Replacing the long-range repulsion in a C₁₂H₁₀ hydrocarbon with one square and one hexagon by a short-range lower bound

The molecule is C₁₂H₁₀, with the SMILES C=Cc1cc(C=C)c2c(c1)C=C2. Its 12 carbons, numbered in that order, have one π orbital each, and the 13 bonds are 1–2–…–7, 8–9–10, 11–12, 3–10, 5–8, 8–12 and 9–11. The Hamiltonian is H = −t Σ hᵢⱼ + U Σ nᵢ↑nᵢ↓ + Σ Vᵢⱼ(nᵢ − 1)(nⱼ − 1), where hᵢⱼ = Σσ (c†ᵢσ cⱼσ + h.c.) hops along a bond. Here t = 2.4 eV and U = 11.26 eV. The geometry is idealized as flat, with bonds of 1.4 Å, regular rings, radial bonds from the rings and 120° angles in the chains; 1–2–3–4 and 8–5–6–7 are trans. The last sum has each pair of atoms once. At r Å apart, Vᵢⱼ is Ohno's form U/√(1 + (Ur/14.4)²) rounded to 0.01 eV, which at the shortest distances gives 7.59 eV at 1.40 Å, 6.11 eV at 1.98 Å and 5.25 eV at 2.425 Å.

E₀ is the lowest energy of this finite Pariser–Parr–Pople model with 12 π electrons. How much of the repulsion can a short-range model keep, while staying below it as an operator?

Bounds are rounded outwards (lower ones down, upper ones up), and the uniform repulsion W is rounded down. Errors come from the printed numbers.

Up to one-body terms the repulsion is ½Σᵢⱼ Vᵢⱼnᵢnⱼ, with Vᵢᵢ = U. Some of its rows are:
atom 1: 11.26, 7.59, 5.25, 3.67, 2.87, 2.31, 2.20, 2.77, 3.28, 4.68, 2.57, 2.30
atom 2: 7.59, 11.26, 7.59, 5.25, 3.67, 2.87, 2.77, 3.28, 3.67, 5.25, 2.75, 2.57
atom 3: 5.25, 7.59, 11.26, 7.59, 5.25, 3.67, 3.28, 4.68, 5.25, 7.59, 3.57, 3.37
atom 4: 3.67, 5.25, 7.59, 11.26, 7.59, 5.25, 4.68, 5.25, 4.68, 5.25, 3.37, 3.57
atom 5: 2.87, 3.67, 5.25, 7.59, 11.26, 7.59, 5.25, 7.59, 5.25, 4.68, 4.01, 4.81
atom 6: 2.31, 2.87, 3.67, 5.25, 7.59, 11.26, 7.59, 5.25, 3.67, 3.28, 3.16, 4.01

Put xᵢ = nᵢ − 1, so that Σxᵢ = 0; all eigenvalues below are on such neutral vectors. If V − W is positive semidefinite on them, dropping ½x·(V − W)x can only lower the energy. This is Onsager's argument, and it leaves the repulsion W and a one-body potential. The simpler model's ground state, tried in the full H, also gives an upper bound. A uniform on-site W can be as large as V's least eigenvalue, 1.589 eV, whose charge pattern is (0.06, −0.12, 0.33, −0.29, 0.42, −0.17, 0.08, −0.46, 0.41, −0.30, −0.21, 0.24). With W = 1.58 eV, the dropped term's mean in H's numerical ground state is spread over V's eigenvectors as follows.

eigenvalue v | ⟨x²⟩ along it | ½(v − 1.58)⟨x²⟩
1.589 | 0.8186 | 0.004
2.147 | 0.5946 | 0.169
2.246 | 0.5708 | 0.190
3.356 | 0.5273 | 0.468
3.507 | 0.5467 | 0.527
4.123 | 0.5008 | 0.637
5.429 | 0.2767 | 0.533
6.937 | 0.2276 | 0.610
9.325 | 0.1295 | 0.501
15.930 | 0.0852 | 0.611
17.914 | 0.0789 | 0.644

A small semidefinite program then chooses, for each of three ranges, a W that is positive semidefinite on neutral vectors and makes that mean nearly least, and V − W ⪰ 0 is checked exactly after rounding. The longest-ranged W is not shown. The table has each entry where some W isn't 0.

atom or pair | V | W on-site | W up to one bond
1 | 11.26 | 4.10 | 5.86
2 | 11.26 | 2.13 | 4.51
3 | 11.26 | 0.07 | 3.91
4 | 11.26 | 2.91 | 4.17
5 | 11.26 | 0.49 | 3.92
6 | 11.26 | 1.66 | 4.96
7 | 11.26 | 4.32 | 5.78
8 | 11.26 | 1.68 | 3.69
9 | 11.26 | 0.31 | 3.94
10 | 11.26 | 2.80 | 4.74
11 | 11.26 | 2.75 | 4.46
12 | 11.26 | 2.12 | 4.60
1–2 | 7.59 | 0 | 1.91
2–3 | 7.59 | 0 | 1.17
3–4 | 7.59 | 0 | 1.26
3–10 | 7.59 | 0 | 1.31
4–5 | 7.59 | 0 | 1.29
5–6 | 7.59 | 0 | 1.24
5–8 | 7.59 | 0 | 1.21
6–7 | 7.59 | 0 | 2.13
8–9 | 7.59 | 0 | 0.98
8–12 | 7.59 | 0 | 1.16
9–10 | 7.59 | 0 | 1.62
9–11 | 7.59 | 0 | 1.05
11–12 | 7.59 | 0 | 1.31

Each interacting model's energy is certified by Barta's inequality in Lieb's cone of spin-reflection-positive states, in about 15 s. The best determinant found, which breaks spin symmetry with |n↑ − n↓| up to 0.55, gives −24.518 eV, which is 1.830 eV above the last row's upper bound. Errors are measured from that bound, as shares of this correlation energy.

W | largest eigenvalue of V − W | dropped term's mean in H's state | Σ⟨nᵢ↑nᵢ↓⟩ in the simpler model | E₀ ≥ | E₀ ≤ | lower bound's error
none (Hartree) | 17.91 | 8.335 | 3.00 | −36.648 | −23.969 | 563%
uniform on-site | 16.33 | 4.894 | 2.66 | −32.180 | −25.077 | 319%
on-site | 15.79 | 3.950 | 2.50 | −31.018 | −25.370 | 255%
up to one bond | 11.01 | 1.689 | 2.35 | −28.204 | −26.146 | 101%
up to two bonds | 7.35 | 0.760 | 2.24 | −27.154 | −26.295 | 44%
all of V | 0.00 | 0.000 | 2.18 | −26.349 | −26.348 | –

Cutting V off in the fluctuations x, while keeping the one-body potential, isn't safe. Taking U alone or U and the bonds' Vᵢⱼ as W leaves least eigenvalues of −9.67 and −11.12 eV in V − W, and gives energies of about −15.374 and −42.013 eV, the first of which is above E₀.